Lattice gas on a chain with the infinite-range repulsion 81(2/3)ʳ, altered at short range

Each site of an infinite chain holds at most one classical particle, and every pair at distance r costs V(r) = 81(2/3)ʳ, except that V(3) = 11. Bound the least energy per site, E₀, over all configurations of density θ = 3/8, 2/5, 4/7 or 5/8.

Bounds, including those on the terms of a sum, are rounded outwards (lower ones down, upper ones up). Gaps come from the printed bounds.

Number the particles along the chain. The distance from one to its k-th successor is an integer with mean k/θ. If a potential U is convex, Jensen's inequality says that it costs least when that distance takes only the two nearest integers. Summing over k gives Hubbard's lower bound.

Here V = 54, 36, 11, 16, 32/3, 64/9, … is not convex, as its second difference is −7 at r = 2 and −31/3 at r = 4. The greatest convex U below V differs from it in U(2) = 65/2, U(4) = 764/81, U(5) = 637/81, U(6) = 170/27 and U(7) = 383/81.

Another bound treats distances below R exactly, by a linear program over the frequencies of R-site windows. The positive tail can be dropped, or kept as a convex potential by extending it linearly inwards. For R = 4 the extension is 32, 80/3 and 64/3 at r = 1, 2 and 3, which leaves 22, 28/3 and −31/3 for the windows. Hubbard's bound on the convex part is then added to theirs.

At θ = 3/8, k = 1 to 3 cost at least (U(2) + 2U(3))/3 ≥ 18.1666, (2U(5) + U(6))/3 ≥ 7.3415 and U(8) ≥ 3.1604 per particle. Each further 3 in k adds 8 to the distances, and all those terms add at least 1.6501. The sum, times θ, gives E₀ ≥ 11.369. The most even pattern, 10100100 repeated, has E ≤ 12.610. Domains that repeat 100 on 1/4 and 110010010010010010 on 3/4 of the chain do better, with E ≤ 12.367. So Hubbard's bound leaves a gap of 8.1% of that energy. The table gives the lower bounds from windows, with their gaps.

R | tail dropped | tail kept
4 | 6.812 (45%) | 11.456 (7.4%)
6 | 8.527 (31%) | 11.975 (3.2%)
8 | 10.805 (13%) | 12.218 (1.2%)
10 | 11.874 (4.0%) | 12.284 (0.67%)

So 12.284 ≤ E₀ ≤ 12.367.

At θ = 2/5, k = 1 to 2 cost at least (U(2) + U(3))/2 = 21.75 and U(5) ≥ 7.864 per particle. Each further 2 in k adds 5 to the distances, and all those terms add at least 6.161. The sum, times θ, gives E₀ ≥ 14.310. The most even pattern, 10100 repeated, has E ≤ 16.134. Domains that repeat 110010010010010010 on 18/35 and 11010010010010010 on 17/35 of the chain do better, with E ≤ 15.568. So Hubbard's bound leaves a gap of 8.1%.

R | tail dropped | tail kept
4 | 8.700 (44%) | 14.289 (8.2%)
6 | 11.444 (26%) | 15.118 (2.9%)
8 | 13.790 (11%) | 15.402 (1.1%)
10 | 14.955 (3.9%) | 15.507 (0.39%)

So 15.507 ≤ E₀ ≤ 15.568.

At θ = 4/7, k = 1 to 4 cost at least (U(1) + 3U(2))/4 = 37.875, (U(3) + U(4))/2 ≥ 10.2160, (3U(5) + U(6))/4 ≥ 7.4722 and U(7) ≥ 4.7283 per particle. Each further 4 in k adds 7 to the distances, and all those terms add at least 4.6636. The sum, times θ, gives E₀ ≥ 37.117. The most even pattern, 1101010 repeated, has E ≤ 41.819. Repeating 11011011010010 does better, with E ≤ 40.541. So Hubbard's bound leaves a gap of 8.4%.

R | tail dropped | tail kept
4 | 25.285 (38%) | 39.183 (3.3%)
6 | 33.015 (19%) | 40.114 (1.1%)
8 | 37.133 (8.4%) | 40.444 (0.24%)
10 | 39.242 (3.2%) | 40.527 (0.035%)

So 40.527 ≤ E₀ ≤ 40.541.

At θ = 5/8, k = 1 to 5 cost at least (2U(1) + 3U(2))/5 = 41.1, (4U(3) + U(4))/5 ≥ 10.6864, (U(4) + 4U(5))/5 ≥ 8.1777, (3U(6) + 2U(7))/5 ≥ 5.6691 and U(8) ≥ 3.1604 per particle. Each further 5 in k adds 8 to the distances, and all those terms add at least 3.5184. The sum, times θ, gives E₀ ≥ 45.195. The most even pattern, 11011010 repeated, has E ≤ 49.860. Domains that repeat 110110110110110010 on 3/4 and 110 on 1/4 of the chain do better, with E ≤ 49.617. So Hubbard's bound leaves a gap of 8.9%.

R | tail dropped | tail kept
4 | 32.062 (35%) | 48.706 (1.8%)
6 | 40.444 (18%) | 49.225 (0.79%)
8 | 45.685 (7.9%) | 49.468 (0.30%)
10 | 48.070 (3.1%) | 49.534 (0.17%)

So 49.534 ≤ E₀ ≤ 49.617.

The linear programs took 0.6 s.